Band bottom of a simple cubic array of quantum dots with space group P2₁3

A particle in the infinite continuum has H = −∇²/(4π²) + V. The cell is spanned by perpendicular vectors of length 1. With centres in fractional coordinates, V = −1.5 in balls of radius 0.28 centred at (0.1, 0.9, 0.4), (0.4, 0.1, 0.9), (0.6, 0.6, 0.6) and (0.9, 0.4, 0.1); and V = 0 elsewhere. Bound its least energy E₀.

Bounds are rounded outwards (lower ones down, upper ones up), and each term in a sum's upper bound is rounded up. Percentage widths come from the printed numbers.

The balls fill f = 4×(4π/3)×0.28³ ≈ 0.367809 of the cell. So ⟨V⟩ ≈ −0.55171, its variance is σ² ≈ 0.5232, and −1.5 ≤ E₀ ≤ −0.551. Wave vectors are listed in the reciprocal basis, so exp(2πi G·r) is periodic for integers G = (h, j, l), and |G|² = h² + j² + l². The ground state is periodic, and every wave but the constant has kinetic energy t = |G|² ≥ 1. Temple's bound is ⟨V⟩ − σ²/(1 − 1.5 − ⟨V⟩) ≥ −10.7, no better than min V. Capping all those t at 1 lowers H to 1 + V minus the projector on the constant. So E is a lower bound if 1 + V − E is positive, with harmonic mean at least 1. At E = −1.034 that mean is 1/(0.367809/0.534 + 0.632191/2.034) ≈ 1.0004.

The Fourier coefficients are V(G) = V f F S, where F = 3(sin x − x cos x)/x³ at x = 2π|G| × radius, and S is the mean of exp(−2πi G·r) over the centres. Let w sum |V(G)|² over a set of equivalent G, so that by Parseval the w total σ². Among the first shells, it vanishes for (1, 0, 0). Off the constant, H ≥ t − 1.5, so by the Schur complement any E below −0.5 with Σ w/(t − 1.5 − E) ≤ ⟨V⟩ − E is a lower bound. Try E = −0.786, with F and w calculated from unrounded values:

G | count | t | x | F | S | w | w/(t − 0.714) ≤
(1, 1, 0) | 12 | 2 | 2.49 | 0.503 | −0.476i | 0.20914 | 0.1627
(1, 1, 1) | 8 | 3 | 3.05 | 0.332 | −0.530 − 0.203i | 0.08614 | 0.0377
(2, 0, 0) | 6 | 4 | 3.52 | 0.200 | 0.309 | 0.00697 | 0.0022
(2, 1, 0) | 12 | 5 | 3.93 | 0.101 | 0.559 | 0.0117 | 0.0028
(2, 0, 1) | 12 | 5 | 3.93 | 0.101 | 0.769i | 0.0221 | 0.0052
(2, 1, 1) | 24 | 6 | 4.31 | 0.029 | −0.452 − 0.147i | 0.00138 | 0.0003
(2, 2, 0) | 12 | 8 | 4.98 | −0.055 | 0.095 | 0.000101 | 0.0001

The remaining 0.186, or 36% of σ², has t ≥ 9 and adds at most 0.0225. The total, 0.2335, is under ⟨V⟩ − E ≥ 0.2342, so E₀ ≥ −0.786, which beats −1.034.

In real space, cut out a ball of radius 0.308 around each dot, with a free (Neumann) wall, which can only lower the energy. These don't overlap, and H ≥ 0 between them. At E = −1.152 the radial solution sin(qr)/r has q ≈ 3.7065, no node, and u′/u ≈ −1.38 at r = 0.28. The outer solution, with decay rate 6.744 and no slope at the wall, has the lower value −1.39 there. Joined, they make a positive u with Hu ≥ Eu, so E₀ ≥ −1.152, which is no better than −0.786.

Now keep all waves below t = Λ, and write [g] for a function's matrix in them. Schur's bound subtracts ([V²] − [V]²)/(Λ − 1.5 − E) from [V]. Capping the kinetic energy at Λ replaces [V] by [1/(Λ + V − E)]⁻¹ − Λ + E, since a positive g is at least [1/g]⁻¹. Either way, E is a lower bound if t plus that matrix has no eigenvalue below E.

waves | Λ | Ritz (upper) | Schur | capped | width/(⟨V⟩ − E₀) | time
1 | 1 | −0.55 | −1.25 | −1.04 | 311% | 4 ms
19 | 3 | −0.65 | −0.83 | −0.78 | 82% | 5 ms
57 | 6 | −0.700 | −0.739 | −0.735 | 22% | 13 ms
147 | 11 | −0.703 | −0.721 | −0.720 | 11% | 85 ms
389 | 21 | −0.7082 | −0.7137 | −0.7136 | 3.4% | 1.0 s
1021 | 40 | −0.7094 | −0.7114 | −0.7114 | 1.3% | 13 s

So −0.7114 ≤ E₀ ≤ −0.7094. The table's percentages take ⟨V⟩ − E₀ as 0.15769. From 147 waves on, the width falls about as Λ^−1.7. The Ritz state has kinetic energy 0.16, and 58% of its weight in the balls, which fill 37%.

Second-order perturbation theory has Σw/t ≈ 0.1046 + 0.0287 + 0.0017 + 0.0023 + 0.0044 + 0.0002 + 1×10⁻⁵, plus at most 0.0207. Its energy, in [−0.715, −0.693], isn't placed on either side of E₀ by these bounds.

At other strengths:

V scaled by | ⟨V⟩ | capped, one wave | E₀ from 389 waves
−1 | 0.552 | 0.244 | [0.4184, 0.4225]
0.25 | −0.138 | −0.173 | [−0.1478, −0.1474]
1 | −0.552 | −1.034 | [−0.7136, −0.7082]
4 | −2.207 | −5.409 | [−4.217, −4.169]